Two electrons in a prolate quantum dot

Two electrons in a trap with frequencies 1.2, 1.2 and 1 have the relative Hamiltonian H = p² + ¼[1.44(x² + y²) + z²] + λ/r on ℝ³, in oscillator units, with λ = 20. E₁ ≤ E₂ ≤ … are its triplet levels that are even in z, with angular momentum 3 about that axis.

Bounds, including ρ, are rounded outwards (lower ones down, upper ones up). Gaps come from the printed numbers.

At λ = 0, the levels (i + ½) + 1.2(j + 1), with i even and j = 3, 5, …, begin with 5.3 at (0, 3), 7.3 at (2, 3), 7.7 at (0, 5), 9.3 at (4, 3), 9.7 at (2, 5), 10.1 at (0, 7), 11.3 at (6, 3), 11.7 at (4, 5), 12.1 at (2, 7), 12.5 at (0, 9) and 13.3 at (8, 3). The tangent 20/r ≥ 30/3.61 − 10r²/3.61³ takes 0.8502 off each squared trap frequency, leaving modes 0.3870 and 0.7680. So E₁ ≥ 11.575 from 8.3102 + 0.5 × 0.3870 + 4 × 0.7680 and E₂ ≥ 12.349 from 8.3102 + 2.5 × 0.3870 + 4 × 0.7680.

Trial functions are rᵏ Y(l, m = 3) exp(−0.275r²), with θ the angle from the z axis and |l| ≤ k ≤ D. H sends rᵏ to [l(l + 1) − k(k + 1)]rᵏ⁻² + λrᵏ⁻¹ + (1.1k + 1.65)rᵏ + (0.0575 − 0.11 cos²θ)rᵏ⁺², and between l = 3, 5 and 7, cos²θ has diagonal 1/9, 41/117, 93/221 and couplings √(16/891) and √(72/1859).

Levels rise with λ, and if Eₙ₊₁ ≥ ρ, a state with mean η < ρ and variance σ² proves Eₙ ≥ η − σ²/(ρ − η). So start from E₁₁ ≥ 13.3, and raise λ while the Ritz value of E₁₀ (D = 28) stays under that.
λ | Ritz values just below η | η − σ²/(ρ − η) | from here on
2 | 10.79, 11.81, 12.22, 12.65 | 13.1535 − (2.0×10⁻²¹)/(13.3 − 13.1535) | E₁₀ ≥ 13.153
3.5 | 10.72, 11.29, 12.19, 12.61 | 13.0619 − (2.1×10⁻¹⁹)/(13.153 − 13.0619) | E₉ ≥ 13.061
5 | 10.67, 11.14, 11.79, 12.56 | 12.9887 − (1.6×10⁻¹⁸)/(13.061 − 12.9887) | E₈ ≥ 12.988
6.5 | 9.98, 11.06, 11.56, 12.28 | 12.9217 − (2.7×10⁻¹⁸)/(12.988 − 12.9217) | E₇ ≥ 12.921
8 | 9.71, 10.48, 11.45, 11.98 | 12.7598 − (1.1×10⁻²²)/(12.921 − 12.7598) | E₆ ≥ 12.759
10.5 | 9.06, 10.42, 11.29, 12.09 | 12.6643 − (8.5×10⁻²²)/(12.759 − 12.6643) | E₅ ≥ 12.664
12.5 | 9.71, 10.98, 11.92 | 12.5928 − (1.5×10⁻²⁰)/(12.664 − 12.5928) | E₄ ≥ 12.592
14.5 | 10.34, 11.53 | 12.53202 − (9.99×10⁻²⁴)/(12.592 − 12.53202) | E₃ ≥ 12.532
18 | 11.40 | 12.4593 − (8.6×10⁻²³)/(12.532 − 12.4593) | E₂ ≥ 12.459

At λ = 20, take ρ = 12.459. The same inequality, Temple's, now bounds E₁ from the unrounded η and σ². E₁'s gap is relative to its Coulomb shift 6.68.
D | functions | E₁ | σ² for E₁ | gap | time
4 | 2 | [10.22, 12.13] | 0.64 | 29% | 5 ms
6 | 6 | [11.950, 11.989] | 0.018 | 0.58% | 5 ms
8 | 12 | [11.9828, 11.9839] | 0.00050 | 0.016% | 8 ms
12 | 30 | [11.98378806, 11.98378831] | 1.2×10⁻⁷ | 3.7×10⁻⁶% | 10 ms
16 | 56 | [11.983788291, 11.983788292] | 9.9×10⁻¹² | 1.5×10⁻⁸% | 30 ms
For E₁ alone, ρ = 12.349 would have served too. E₁'s trial state has weights 0.9585, 0.0406, 0.0009 in l = 3, 5, 7, and under 0.0001 in each other l.